Squares of differential operators for a position-dependent mass

(a) On the line, with p = −i d/dx, let H = px²p + p² + 6x⁴ − x. Enclose E₀, the infimum of ⟨H⟩.
(b) As in (a), with H = px²p + p² + 6x⁴ − 4x.

Bounds are rounded outwards (lower ones down, upper ones up). Gaps and percentages come from the rounded numbers as printed.

(a) H is real, so take ψ real. Products are reduced by parts: ∫fψψ′ = −½∫f′ψ².

The squares
  6‖x²ψ + (1/18)ψ′ − (1/4)ψ‖² = ⟨(1/54)p² + 6x⁴ − 3x² − (2/3)x + 3/8⟩
  ‖xψ′‖² = ⟨px²p⟩
  (53/54)‖ψ′ + (90/53)xψ − (9/106)ψ‖² = ⟨(53/54)p² + (150/53)x² − (15/53)x − 2111/1272⟩
  (9/53)‖xψ − (4/27)ψ‖² = ⟨(9/53)x² − (8/159)x + 16/4293⟩
add up to ⟨H − 415/324⟩, so E₀ ≥ 415/324 > 1.2808.

Mixing xψ′ into the squares does better:
  6‖x²ψ + (19/48)xψ′ + (1/48)ψ′ + (1/96)ψ‖² = ⟨(361/384)px²p + (19/192)pxp + (1/384)p² + 6x⁴ − 7x² − (1/4)x − 37/1536⟩
  (23/384)‖xψ′ − (19/23)ψ′ − (48/23)xψ + (49/230)ψ‖² = ⟨(23/384)px²p − (19/192)pxp + (361/8832)p² + (6/23)x² + (181/920)x − 100069/883200⟩
  (22/23)‖ψ′ + (29/11)xψ − (41/220)ψ‖² = ⟨(22/23)p² + (1682/253)x² − (1189/1265)x − 125919/50600⟩
  (1/11)‖xψ − (3/80)ψ‖² = ⟨(1/11)x² − (3/440)x + 9/70400⟩
These add up to ⟨H − 3361/1280⟩, so E₀ ≥ 3361/1280 > 2.6257.

The state e^(−5(x − 1/20)²/4) has ⟨px²p⟩ = 241/320, ⟨p²⟩ = 5/4, ⟨x⁴⟩ = 19681/160000 and ⟨x⟩ = 1/20, so E₀ ≤ 241/320 + 5/4 + 59043/80000 − 1/20 < 2.6912.

So 2.6257 ≤ E₀ ≤ 2.6912, a gap of 2.7% of the height above the least value of H's Weyl symbol (2.44). Numerically (uncertified) E₀ ≈ 2.68367. On the same scale the lower bounds 1.2808 and 2.6257 miss it by 57% and 2.4%, and the upper by 0.31%.

(b) The squares
  6‖x²ψ + (7/30)ψ′ − (4/15)ψ‖² = ⟨(49/150)p² + 6x⁴ − (16/5)x² − (14/5)x + 32/75⟩
  ‖xψ′‖² = ⟨px²p⟩
  (101/150)‖ψ′ + (210/101)xψ − (34/101)ψ‖² = ⟨(101/150)p² + (294/101)x² − (476/505)x − 10027/7575⟩
  (146/505)‖xψ − (65/146)ψ‖² = ⟨(146/505)x² − (26/101)x + 845/14746⟩
add up to ⟨H − 613/730⟩, so E₀ ≥ 613/730 > 0.839.

Mixing xψ′ into the squares does better:
  6‖x²ψ + (29/72)xψ′ + (1/18)ψ′ − (5/144)ψ‖² = ⟨(841/864)px²p + (29/108)pxp + (1/54)p² + 6x⁴ − (23/3)x² − (2/3)x + 35/384⟩
  (23/864)‖xψ′ − (116/23)ψ′ − (288/23)xψ + (181/46)ψ‖² = ⟨(23/864)px²p − (29/108)pxp + (841/1242)p² + (96/23)x² − (45/23)x − 12133/8832⟩
  (7/23)‖ψ′ + (68/21)xψ − (29/42)ψ‖² = ⟨(7/23)p² + (4624/1449)x² − (1972/1449)x − 4871/5796⟩
  (19/63)‖xψ − (1/38)ψ‖² = ⟨(19/63)x² − (1/63)x + 1/4788⟩
These add up to ⟨H − 121/57⟩, so E₀ ≥ 121/57 > 2.122.

The state e^(−3(x − 1/4)²/2) has ⟨px²p⟩ = 27/32, ⟨p²⟩ = 3/2, ⟨x⁴⟩ = 115/768 and ⟨x⟩ = 1/4, so E₀ ≤ 27/32 + 3/2 + 115/128 − 1 = 287/128 < 2.243.

So 2.122 ≤ E₀ ≤ 2.243, a gap of 3.6% of the height above the least value of H's Weyl symbol (3.38). Numerically (uncertified) E₀ ≈ 2.2264. On the same scale the lower bounds 0.839 and 2.122 miss it by 41% and 3.1%, and the upper by 0.49%.